The dipole moment μ_y of NH₂CHCHCHS from energy bounds alone

C₃H₅NS is the planar all-trans zigzag NH₂–CH–CH–CH–S, numbered 1 to 5 in that order. Its chain bonds lie in the yz plane at ±30° to +y, with the even atoms towards +z, and all its angles are 120°. It has N1–C2 = 1.36, C2–C3 = 1.38, C3–C4 = 1.43, C4–S5 = 1.66, N–H = 1.01 and C–H = 1.09 Å. Ĥ is the Coulomb Hamiltonian of 6 π electrons (40 more are frozen) in 5 orbitals: π₁² π₂² π₃² of Hartree–Fock (RHF) in cc-pVDZ, and the 2 virtual π combinations closest to the STO-3G space. Its rounded integrals define a finite-basis problem, not the continuum one. Energies are in mEh, with totals counted from E(RHF) = −568.471 Eh. The Fock levels are π₁ −539 (57% on N1), π₂ −418 (34% on C4), π₃ −289 (45% on S5), π₄ 146 (38% on C4) and π₅ 340 (40% on C3). Percentages are uncertified weights of orbitals on atoms and, below, of vectors in excitations i → a of the RHF determinant (only the largest are listed).

ψ is the lowest of 50 ¹A′ states (in Cs), and A is the dipole moment μ_y, Σqy over all charges q, about the centre of nuclear charge (in D). Operators are projected on these states. Enclose ⟨A⟩ in ψ from the concavity of the lowest energy of Ĥ + λA, using a sharp floor under the second level and these trial states, found anew at each λ in fixed orbitals: Ritz vectors in the Hartree–Fock determinant's Krylov spaces. Bounds are rounded outwards. Widths are taken from the printed bounds; other table entries, intermediate steps and diagnostics use unrounded values.

As exceptions, the worked example's bounds on ⟨A⟩, its δ, each λ* and ratios quoted in the text come from the printed numbers. The Ritz bound U is rounded up, and Temple's L down.

Shell by shell, RHF gives −22.885 (frozen electrons) + 2×10.285 (π₁) − 2×0.988 (π₂) − 2×1.503 (π₃) ≈ −7.30. A's spectrum lies between A₋ = −47.1 and A₊ = 24.5. With ψ as a trial state, the lowest ¹A′ level of Ĥ + λ(A + 7.3) obeys E₀(λ) ≤ E₀(0) + λ(⟨A⟩ + 7.3). So ⟨A⟩ is enclosed by a Ritz bound U ≥ E₀(0) and Temple's L = E − σ²/(β − E) ≤ E₀(±λ), where E and σ are a trial state's mean energy and spread. β is the second level (at λ = 0, 84% π₃ → π₄) rounded down, and is proved by an untimed Cholesky factorization after lifting the lowest state. λ is in mEh per D.

Krylov 4 (4 functions) has U = −37.25. At λ = 2, L = −35.946 − 15.020²/(193 + 35.946) ≈ −36.94, so ⟨A⟩ ≥ −7.3 + (−36.94 + 37.25)/2 ≈ −7.2. At λ = −5, L = −47.855 − 36.477²/(214 + 47.855) ≈ −52.94, so ⟨A⟩ ≤ −7.3 + (−37.25 + 52.94)/5 ≈ −4.1.
λ | E | σ | β | L | ⟨A⟩
−20 | −125.11 | 54.1 | 111 | −137.50 | ≤ −2.2
−10 | −67.35 | 42.8 | 188 | −74.55 | ≤ −3.5
−5 | −47.85 | 36.5 | 214 | −52.94 | ≤ −4.1
−2 | −40.27 | 28.5 | 210 | −43.53 | ≤ −4.1
−1 | −38.55 | 25.1 | 206 | −41.13 | ≤ −3.4
0 | −37.26 | 21.5 | 202 | −39.19 | –
0.5 | −36.77 | 19.7 | 200 | −38.41 | ≥ −9.7
1 | −36.39 | 18.0 | 198 | −37.77 | ≥ −7.9
2 | −35.95 | 15.0 | 193 | −36.94 | ≥ −7.2
5 | −37.08 | 14.9 | 179 | −38.12 | ≥ −7.5
10 | −48.71 | 40.6 | 155 | −56.79 | ≥ −9.3

Summed over excited states, the uncertified curvature −E₀″(0) is χ = 2×7.15²/241 (84% π₃ → π₄) + … ≈ 0.435. If the uncertainty δ = U − L(0) = 1.94 and χ stayed constant, ±λ would give a width of 2δ/λ + χλ, which is least, 2.6, at λ* = √(3.88/0.435) ≈ 3.0. Of the actual 3.1, rounding aside, about 49% comes from curvature, 33% from the errors of L and the rest from the error of U. Upper bounds E cannot replace L: doing so at λ = ±0.5 would claim [−6.33, −6.11], and miss the true −5.99.

For each trial space, trying round λ in a range set by λ*, the excitation gap and A's spread, and with the width in units of 1.31, the distance from RHF's −7.30 to the uncertified true −5.99:
trial | dimension | ms each | δ | λ* | best λ tried | lower | upper | width
RHF | 1 | <0.1 | 140 | 25 | ±10 | −30 | 12 | 32
Krylov 2 | 2 | 0.3 | 15 | 8.3 | ±5 | −10.2 | −1.1 | 6.9
Krylov 4 | 4 | 0.7 | 1.9 | 3.0 | 2, −5 | −7.2 | −4.1 | 2.4
Krylov 6 | 6 | 0.9 | 0.19 | 0.93 | ±1 | −6.37 | −5.55 | 0.63
Krylov 8 | 8 | 1 | 0.011 | 0.22 | ±0.2 | −6.09 | −5.89 | 0.15
Krylov 12 | 12 | 1 | 4.2×10⁻⁵ | 0.014 | ±0.01 | −5.996 | −5.982 | 0.011

From Krylov 4 to Krylov 12, δ shrinks 45000-fold and the width 220-fold. The RHF value, −7.2989, is first excluded by Krylov 4, and Krylov 12 proves that correlation in this space raises ⟨A⟩ by 1.302 to 1.317 D. ⟨A⟩ is negative, as Krylov 2 is the first to prove. Of the uncertified shift, 1.31, changes of occupation (chiefly π₁ −0.014, π₂ −0.040, π₃ −0.060, π₄ +0.075 and π₅ +0.040) supply 0.02. The other 1.29 is off-diagonal, A_pq times the density matrix, with its largest terms from π₃–π₄ (2×5.57×0.0848 ≈ 0.94) and π₂–π₃ (2×6.82×0.0134 ≈ 0.18).

Varying C3–C4, with new orbitals, Krylov 12 gives:
C3–C4 | RHF value | β − U | δ | λ | lower | upper
1.30 Å | −8.25 | 225 | 8.1×10⁻⁵ | ±0.02 | −6.979 | −6.960
1.43 Å | −7.3 | 240 | 4.2×10⁻⁵ | ±0.01 | −5.996 | −5.982
1.60 Å | −6.31 | 256 | 2.2×10⁻⁵ | ±0.01 | −5.0503 | −5.0424
1.70 Å | −5.88 | 265 | 1.5×10⁻⁵ | ±0.01 | −4.6783 | −4.6722

So ⟨A⟩ rises at each step from 1.30 Å to 1.70 Å.